Stretching zero-point energy of acetyl fluoride

Consider the 6 bonds of acetyl fluoride (SMILES CC(=O)F), leaving out all other motion: 1 is C–C (1.499 Å, a = 1.84 Å⁻¹); 2 is C–O (1.185 Å, a = 2.26 Å⁻¹); 3 is C–F (1.355 Å, a = 2.22 Å⁻¹); 4 and 5 are C–H (1.101 Å, a = 1.92 Å⁻¹); 6 is C–H (1.096 Å, a = 1.91 Å⁻¹). With Δrᵢ a bond's extension and aᵢ its Morse parameter, let xᵢ = aᵢΔrᵢ ∈ ℝ, pᵢ = −i∂/∂xᵢ and yᵢ = 1 − exp(−xᵢ). Wilson's kinetic matrix and B3LYP/def2-SVP force constants, rounded and without couplings under 0.4%, give symmetric matrices g and f. In cm⁻¹, H = p·gp + y·fy, with

p·gp = 9.51p₁² + 12.6p₂² + 11.3p₃² + 66.8(p₄² + p₅²) + 66.1p₆² − 7.3p₁p₂ − 4p₁p₃ − 3.3(p₁p₄ + p₁p₅) − 3.4p₁p₆ − 7.1p₂p₃ − 3p₄p₅ − 3.6(p₄p₆ + p₅p₆),
y·fy = 35300y₁² + 76000y₂² + 27800y₃² + 36400(y₄² + y₅²) + 38000y₆² + 6600y₁y₂ + 5500y₁y₃ + 780(y₁y₄ + y₁y₅) + 14000y₂y₃ + 290y₄y₅.

Bound its lowest eigenvalue E. All claims are about this model, not about experiment.

Bounds, including any figure marked "at least", are rounded outwards (lower ones down, upper ones up); within lower bounds, ε and d·η/2 are rounded up, and the bonds' energies down. The percentages below come from the printed numbers.

Uncoupled, each bond would be a Morse oscillator with energy √(gᵢᵢfᵢᵢ) − gᵢᵢ/4, in all 577.021 + 975.420 + 557.657 + 2·1542.633 + 1568.341 = 6763.705. Since |2gᵢⱼpᵢpⱼ| ≤ ε(gᵢᵢpᵢ² + gⱼⱼpⱼ²) for ε = |gᵢⱼ|/√(gᵢᵢgⱼⱼ), and likewise for f, paying for the cross terms leaves the shares (0.273, 0.368, 0.509, 0.883, 0.883, 0.876) of the gᵢᵢ and (0.826, 0.783, 0.759, 0.985, 0.985, 1) of the fᵢᵢ. So E ≥ 274.48 + 524.12 + 346.93 + 2·1439.49 + 1468.87 = 5493.38, and with one quantum in bond 1 the next level is at least 6038.46.

Completing a square with any vector field F(x) gives p·gp ≥ div F − F·g⁻¹F. Take F = N(y − η) for a matrix N with diagonal d, so that div F = Σdᵢ(1 − yᵢ), and put η = f⁻¹d/2. What remains is a quadratic form, and

E ≥ tr N − d·η/2 whenever f − Nᵀg⁻¹N ⪰ 0.

For N = diag(319.9, 708.3, 406.8, 1479, 1479, 1492.1) that matrix has the pivots 21500, 19900, 7720, 2940, 2380, 3.61, and E ≥ 5885.1 − 47.67. The choice N = √(gf) makes the matrix vanish. Its trace is half the sum of the harmonic frequencies 911.8, 1178.1, 1962.4, 3057.8, 3147.2, 3202.0, which before their rounding is at least 6729.64. It has d = (548.06, 952.23, 527.70, 1558.69, 1558.69, 1584.28) and η = (0.00621, 0.00530, 0.00754, 0.0213, 0.0213, 0.0208), whose unrounded values give d·η/2 ≤ 55.87.

From above, take the product of exp(−bᵢ(1 − mᵢ)xᵢ + bᵢyᵢ), with b = (60.93, 77.66, 49.6, 23.34, 23.34, 23.98) and means ⟨y⟩ = m = (0.0066, 0.00541, 0.00807, 0.0213, 0.0213, 0.0209). Its energy is 3354.28 (kinetic) + 3354.51 (variances) + 56.69 (m·fm). Ritz's method multiplies it by polynomials in y. Each distance below is to the best opposite bound, 6673.77 or 6674.09, relative to the anharmonic correction 55.87.

method | bound | distance | time
N diagonal | ≥ 5837.43 | 1500% | 30 ms
N on bonds that meet (24 entries) | ≥ 6672.4 | 3.0% | 30 ms
N full (36 entries) | ≥ 6673.77 | 0.57% | 20 ms
degree 0 (1 function) | ≤ 6765.5 | 164% | 40 ms
degree 2 (28 functions) | ≤ 6681.2 | 13% | 40 ms
degree 4 (210 functions) | ≤ 6674.71 | 1.7% | 70 ms
degree 6 (924 functions) | ≤ 6674.15 | 0.68% | 100 ms
degree 8 (3003 functions) | ≤ 6674.09 | 0.57% | 200 ms

Temple's inequality cannot start, since 6038.46 is 636 below the trial energy. So 6673.77 ≤ E ≤ 6674.09 for acetyl fluoride, and the uncoupled value is too high by at least 89.

Forcing some entries of N to zero, and maximizing its trace again, shows what the 5 kinds of pair with the largest |NᵢⱼNⱼᵢ| are worth; the loss is the fall in the lower bound. Couplings are relative to the geometric mean of the diagonal, and the correlation of the y's is the Ritz state's.

pairs | bonds | in g | in f | correlation | loss
(1,2) | C–C, C–O | −0.333 | 0.064 | −0.192 | 220
(1,3) | C–C, C–F | −0.193 | 0.088 | −0.157 | 96
(2,3) | C–O, C–F | −0.298 | 0.152 | −0.220 | 130
(1,6) | C–C, C–H | −0.068 | 0 | −0.032 | 39
(4,6) (5,6) | C–H, C–H | −0.027 | 0 | −0.014 | 60

For other masses, recalculate the full N, and the Ritz value at degree 8 with b and m adapted to the new g. A deuteron on bond 4 makes g₄₄ = 35.99 and 6265.48 ≤ E ≤ 6265.80. A deuteron on bond 6 makes g₆₆ = 35.61 and 6258.59 ≤ E ≤ 6258.90. In this model deuterium therefore prefers bond 6 (C–H), by at least 6.5 cm⁻¹.

Gaps and ratios use the printed bounds unless stated. Intermediate decimals and uncertified values are each rounded from full precision. The final lower bound is that of the full N, kept to eight decimals.